The fourth electron miniband of a nonpolar ZnO/MgZnO superlattice with eight layers in 12.7 nm

At zero in-plane momentum, an electron's envelope u(z) has H = −(d/dz) p (d/dz) + V, with p = (38.1/m) meV nm² for a relative mass m. These model layers repeat without end:

layer | material | d (nm) | V (meV) | m
1 | Mg0.3Zn0.7O | 1 | 420 | 0.3
2 | ZnO | 3 | 0 | 0.24
3 | Mg0.3Zn0.7O | 1.2 | 420 | 0.3
4 | ZnO | 2.5 | 0 | 0.24
5 | Mg0.3Zn0.7O | 0.5 | 420 | 0.3
6 | ZnO | 2 | 0 | 0.24
7 | Mg0.3Zn0.7O | 0.5 | 420 | 0.3
8 | ZnO | 2 | 0 | 0.24

Enclose miniband 4 for all Bloch vectors, in meV.

All bounds are rounded outwards (lower ones down, upper ones up). Widths, gaps and percentages come from the printed bounds.

A free (Neumann) cut lets u jump, so it can only lower the levels. A hard (Dirichlet) one forces u = 0, and can only raise them. Neither leaves any dependence on the Bloch vector. Cutting all eight interfaces leaves boxes with levels V + p(jπ/d)², from j = 0 if free and j = 1 if hard. Here p ≈ 127.0, 158.75, 127.0, 158.75, 127.0, 158.75, 127.0, 158.75 and pπ²/d² ≈ 1253, 174.1, 870.4, 250.7, 5014, 391.7, 5014, 391.7. Rounded outwards, the free levels start 0, 0, 0, 0, 174 and the hard ones 175, 251, 392, 392, 697.

Cutting through the middles of layers 1, 3, 5 and 7 leaves four wells.

between layers | lowest free levels ≥ | lowest hard levels ≤
1 and 3 | 67.1, 262.9 | 96.1, 385.5
3 and 5 | 69.7, 313.5 | 140.7, 564.8
5 and 7 | 70.1, 401.0 | 235.2, 948.5
7 and 1 | 85.5, 403.7 | 202.5, 816.7

Sorted, these put miniband 4 in [85.5, 235.2] and miniband 5 above 262.9, which proves a gap between them.

Each level is certified by a count. A layer's solution with end values u and w gives ⟨H − E⟩ = a(u² + w²) − 2buw, where q = √(|E − V|/p), a = pq cot qd and b = pq/sin qd (hyperbolic if E < V). Adding these forms gives an exact Schur complement, a cyclic matrix in which neighbouring interfaces couple by −b (the last by +b if u is antiperiodic). So the levels below E number Σ ⌊qd/π⌋, over layers with E > V, plus that matrix's negative pivots (Wittrick–Williams).

By Floquet theory the bottom of miniband 4 is the fourth antiperiodic level. At E = 177.5, with p and q unrounded in the later columns:

layer | E − V | q | qd | a | b
1 | −242.5 | 1.3818 | 1.382 | 199.12 | 94.07
2 | 177.5 | 1.0574 | 3.172 | 5478.77 | −5481.34
3 | −242.5 | 1.3818 | 1.658 | 188.71 | 69.37
4 | 177.5 | 1.0574 | 2.644 | −308.68 | 351.37
5 | −242.5 | 1.3818 | 0.691 | 293.19 | 234.86
6 | 177.5 | 1.0574 | 2.115 | −101.54 | 196.19
7 | −242.5 | 1.3818 | 0.691 | 293.19 | 234.86
8 | 177.5 | 1.0574 | 2.115 | −101.54 | 196.19

From the interface before layer 1, the diagonal is 97.58, 5677.89, 5667.48, −119.97, −15.49, 191.65, 191.65, 191.65 and the corner entry 196.19. These rounded entries have pivots 97.6, 5587, 290, −137, 889, 130, −105, 4.2, of the same signs as the exact ones, so the count is 1 + 2 = 3 and the bottom is above 177.5.

The top of miniband 4 is the fourth periodic level. At E = 182.7:

layer | E − V | q | qd | a | b
1 | −237.3 | 1.3669 | 1.367 | 197.72 | 94.65
2 | 182.7 | 1.0728 | 3.218 | 2214.30 | −2220.84
3 | −237.3 | 1.3669 | 1.640 | 187.17 | 69.96
4 | 182.7 | 1.0728 | 2.682 | −344.06 | 383.90
5 | −237.3 | 1.3669 | 0.683 | 292.37 | 235.25
6 | 182.7 | 1.0728 | 2.146 | −110.31 | 202.91
7 | −237.3 | 1.3669 | 0.683 | 292.37 | 235.25
8 | 182.7 | 1.0728 | 2.146 | −110.31 | 202.91

From the interface before layer 1, the diagonal is 87.41, 2412.02, 2401.47, −156.89, −51.69, 182.06, 182.06, 182.06 and the corner entry −202.91. These rounded entries have pivots 87.4, 2310, 266, −175, 789, 112, −186, −2.9, of the same signs as the exact ones, so the count is 1 + 3 = 4 and the top is below 182.7.

Bisecting on the same count gives the levels for each choice of cut:

cut at | bottom ≥ | top ≤ | excess over the last row's width | time
every interface | 0 | 392 | 7571% | –
every barrier | 85.5 | 235.2 | 2830% | 0.7 s
middle of layer 1 only | 170.8 | 193.2 | 338% | 0.1 s on average
middle of layer 2 only | 119 | 300 | 3442% | –
middle of layer 3 only | 176.64 | 184.08 | 46% | –
middle of layer 4 only | 119 | 298 | 3403% | –
middle of layer 5 only | 153.1 | 204.3 | 902% | –
middle of layer 6 only | 163 | 302 | 2620% | –
middle of layer 7 only | 127.4 | 186.2 | 1051% | –
middle of layer 8 only | 137 | 298 | 3051% | –
no cut | 177.55 | 182.66 | – | 0.1 s

The free cut in layer 7 loses about 50 at the bottom. Adding γu² just after it and subtracting γu² just before it changes nothing in the uncut crystal, but makes the bound 174.13 at γ = −940, 177.55 at γ = −1900 and 175.68 at γ = −3800 meV nm. These γ are chosen from the uncut crystal's edge state, as about half, once and twice its p(du/dz)/u ≈ −1881 there.

With no cut, the bottom is also at most 177.56 and the top at least 182.65, so the width lies in [5.09, 5.11]. Miniband 3 ends in [118.83, 118.84], so the gap below lies in [58.71, 58.73]. Miniband 5 starts in [301.55, 301.56], so the gap above lies in [118.89, 118.91].